A ring of 23 squares around 1/2 of a flux quantum

· · · · · A ·
· · · · · B C
· · D E · F ·
G H I J K L ·
M N ○ O P Q ·
R S T U V W ·

A flux f = 1/2 threads the hole ○, and the lettered unit squares are field-free, with Neumann walls. Bound the lowest eigenvalue λ₁ of the continuum magnetic Laplacian.

Bounds, including those on the difference between two levels, are rounded outwards (lower ones down, upper ones up). Gaps and that difference come from the printed bounds.

For an upper bound, let ψ have constant modulus, and let its phase change only across the strips from the hole to the outside: T of length 1; DI and MN of length 2; OPQ of length 3. They add like resistors, to Σ1/length = 7/3, so λ₁ ≤ π²/(23×7/3) ≤ 0.184.

From below, split ψ into its means on the squares and a remainder, which costs at least π². That gives 1/λ₁ ≤ 1/a + 1/π², where a is the lowest level of the squares' graph Laplacian, with the phase π on ST. Less 0.0365, that matrix has these Gaussian pivots:

square | neighbours | diagonal | pivot
A | B | 0.9635 | 0.964
B | A C F | 2.9635 | 1.926
C | B | 0.9635 | 0.444
D | E I | 1.9635 | 1.964
E | D J | 1.9635 | 1.454
F | B L | 1.9635 | 0.837
G | H M | 1.9635 | 1.964
H | G I N | 2.9635 | 2.454
I | D H J | 2.9635 | 1.868
J | E I K O | 3.9635 | 2.300
K | J L P | 2.9635 | 2.529
L | F K Q | 2.9635 | 1.373
M | G N R | 2.9635 | 2.314
N | H M S | 2.9635 | 1.717
O | J P U | 2.9635 | 2.406
P | K O Q V | 3.9635 | 2.819
Q | L P W | 2.9635 | 1.573
R | M S | 1.9635 | 1.344
S | N R T | 2.9635 | 1.043
T | S U | 1.9635 | 1.005
U | O T V | 2.9635 | 1.650
V | P U W | 2.9635 | 1.563
W | Q V | 1.9635 | 0.00094

All 23 are positive, so a > 0.0365 and λ₁ ≥ 0.0363. On Crouzeix–Raviart triangles of diameter h:

h | edges | Liu's bound | linear Ritz | gap/Ritz | time
1 | 154 | 0.0395 | 0.0494 | 20% | 20 ms
1/2 | 584 | 0.0420 | 0.0461 | 8.9% | 40 ms
1/4 | 2272 | 0.0432 | 0.0448 | 3.6% | 70 ms
1/8 | 8960 | 0.04365 | 0.04428 | 1.4% | 0.3 s

Given Liu's bound on a higher level, Lehmann–Goerisch with quartic elements encloses two.

f | graph bound | given | λ₁ | λ₂ | strips' bound
1/12 | 0.00185 | λ₃ ≥ 0.292 | 0.002310 to 0.002311 | 0.1156 to 0.1157 | π²/1932 ≤ 0.00511
1/6 | 0.00724 | λ₃ ≥ 0.273 | 0.008955 to 0.008956 | 0.1162 to 0.1163 | π²/483 ≤ 0.0205
1/4 | 0.0153 | λ₃ ≥ 0.249 | 0.01897 to 0.01898 | 0.1174 to 0.1175 | 3π²/644 ≤ 0.0460
1/3 | 0.0248 | λ₃ ≥ 0.223 | 0.03044 to 0.03045 | 0.1195 to 0.1196 | 4π²/483 ≤ 0.0818
5/12 | 0.0329 | λ₃ ≥ 0.203 | 0.04009 to 0.04010 | 0.1222 to 0.1223 | 25π²/1932 ≤ 0.128
1/2 | 0.0363 | λ₃ ≥ 0.195 | 0.04396 to 0.04397 | 0.1238 to 0.1239 | 3π²/161 ≤ 0.184

At f = 1/2 they avoid crossing by 0.0798 to 0.0800, and the lower quartic state has these probabilities, in percent and uncertified:

   ·    ·    ·    ·    · 13.8    ·
   ·    ·    ·    ·    · 12.6 13.2
   ·    ·  2.5  3.2    ·  9.8    ·
 0.4  0.7  2.0  3.4  5.1  6.9    ·
 0.1  0.2    ○  3.3  4.6  5.6    ·
<0.1 <0.1  0.8  2.6  4.1  5.1    ·